He⁺ in a hard sphere with a trigonal field and a magnetic field

In atomic units and without spin, H = ½(p + A)² − 2/r + 0.5(x³ − 3xy²), with A = (−y, x, 0), in the continuum ball r < 2, with ψ = 0 at its wall. Enclose E, the lowest level with L_z ≡ 0 mod 3 and odd parity in z. Levels are counted within that sector.

Bounds are rounded outwards (lower ones and floors down, upper ones up). Gaps come from the printed numbers.

Split off U = 0.5(x³ − 3xy²) + 0.5(x² + y²), which is at least −4 in the ball. The rest, including L_z, separates, and local energies bound its first levels:
level | orbital (m) | at least | with U = −4
1 | 2p (0) | 0.574 | −3.426
2 | 5g (−3) | 3.919 | −0.081
3 | 4f (0) | 4.572 | 0.572
4 | 3p (0) | 5.046 | 1.046
5 | 7i (−3) | 9.462 | 5.462

Try f = r(2 − r)Y(1, 0), where Y(ℓ, m) are normalized spherical harmonics with Condon–Shortley signs.
  (x³ − 3xy²)Y(1, 0) = r³[−(2√105/105)Y(4, 3) + (2√105/105)Y(4, −3)], and ⟨r³⟩ = 7/3.
  (x² + y²)Y(1, 0) = r²[(2/5)Y(1, 0) − (2√21/35)Y(3, 0)], and ⟨r²⟩ = 5/3.
With ⟨½p²⟩ = 21/8 and ⟨1/r⟩ = 7/8, E ≤ 2.625 − 1.75 + 1/3 ≤ 1.209, and the variance is 3.383. Temple's bound E ≥ ⟨H⟩ − variance/(ρ − ⟨H⟩) needs a floor ρ under level 2 but above ⟨H⟩, and −0.081 is too low.

To raise it, replace U by sU − 4(1 − s), so that every level rises with s. A floor ρ for one level then stays valid at larger s. There, each negative root of (H − ρ)v = μ(H − ρ)²v in a basis gives a floor ρ + 1/μ for one of the levels below (Lehmann). With 190 polynomials, and each s chosen beforehand from their Ritz values:
s | floor used | new floors, from level 1 | seconds, given the matrices
0.95 | 5.462 for level 5 | 0.597, 4.181, 4.795, 5.262 | 0.01
1 | 5.262 for level 4 | 0.808, 4.395, 5.011 | 0.01
With ρ = 4.395 as the floor for level 2, the single function f gives about 1.2083 − 3.383/3.187, so E ≥ 0.1. Two orthogonal functions, each normalized, do better:
function | row of H | row of H² | coefficient
r(2 − r)Y(1, 0) | 1.2083, 1.4136 | 4.8431, 17.2754 | 5
r(2 − r)(r − 5/4)Y(1, 0) | 1.4136, 6.2414 | 17.2754, 77.9160 | −1
That mixture has ⟨H⟩ ≈ 22.3129/26 ≈ 0.8582, ⟨H²⟩ ≈ 26.2395/26 ≈ 1.0092 and variance 0.273, so 0.781 ≤ E ≤ 0.859.

Lehmann's lower bound is Temple's for the best mixture. Here it and Ritz's upper bound use polynomials in r, x, y and z that vanish at the wall, and Δ ≈ 3.59 is the distance to level 2.
degree | functions | Lehmann from 4.395 | Ritz | gap/Δ | seconds, given the matrices
2 | 1 | 0.1 | 1.3 | 0.33 | 0.003
3 | 2 | 0.781 | 0.839 | 0.016 | 0.003
4 | 4 | 0.797 | 0.823 | 0.0072 | 0.003
5 | 8 | 0.8049 | 0.8121 | 0.0020 | 0.003
6 | 13 | 0.80812 | 0.80853 | 1.1e-4 | 0.003
8 | 30 | 0.808339 | 0.808384 | 1.3e-5 | 0.004
10 | 57 | 0.80835473 | 0.80835558 | 2.4e-7 | 0.005
The first floor, −0.081, is below E itself.

The best function has ⟨x³ − 3xy²⟩ ≈ −0.0497 (f has 0) and ⟨x² + y²⟩ ≈ 0.477 (f has 0.667), and its largest weights are 0.9958 on Y(1, 0), 0.0023 on Y(4, −3), 0.0015 on Y(3, 0), 3.5e-4 on Y(4, 3) and 7.4e-6 on Y(7, −6) (uncertified).

Scaling the applied fields:
factor | steps in s | level 2's floor before | after | lower | upper
0.1 | 1 | 4.172 | 4.575 | 0.57656 | 0.57657
0.3 | 2 | 3.372 | 4.601 | 0.59616 | 0.59617
0.7 | 1 | 1.772 | 4.661 | 0.69177 | 0.69178
1 | 2 | −0.081 | 4.395 | 0.80835 | 0.80836
1.3 | 6 | −2.181 | 3.994 | 0.95761 | 0.95762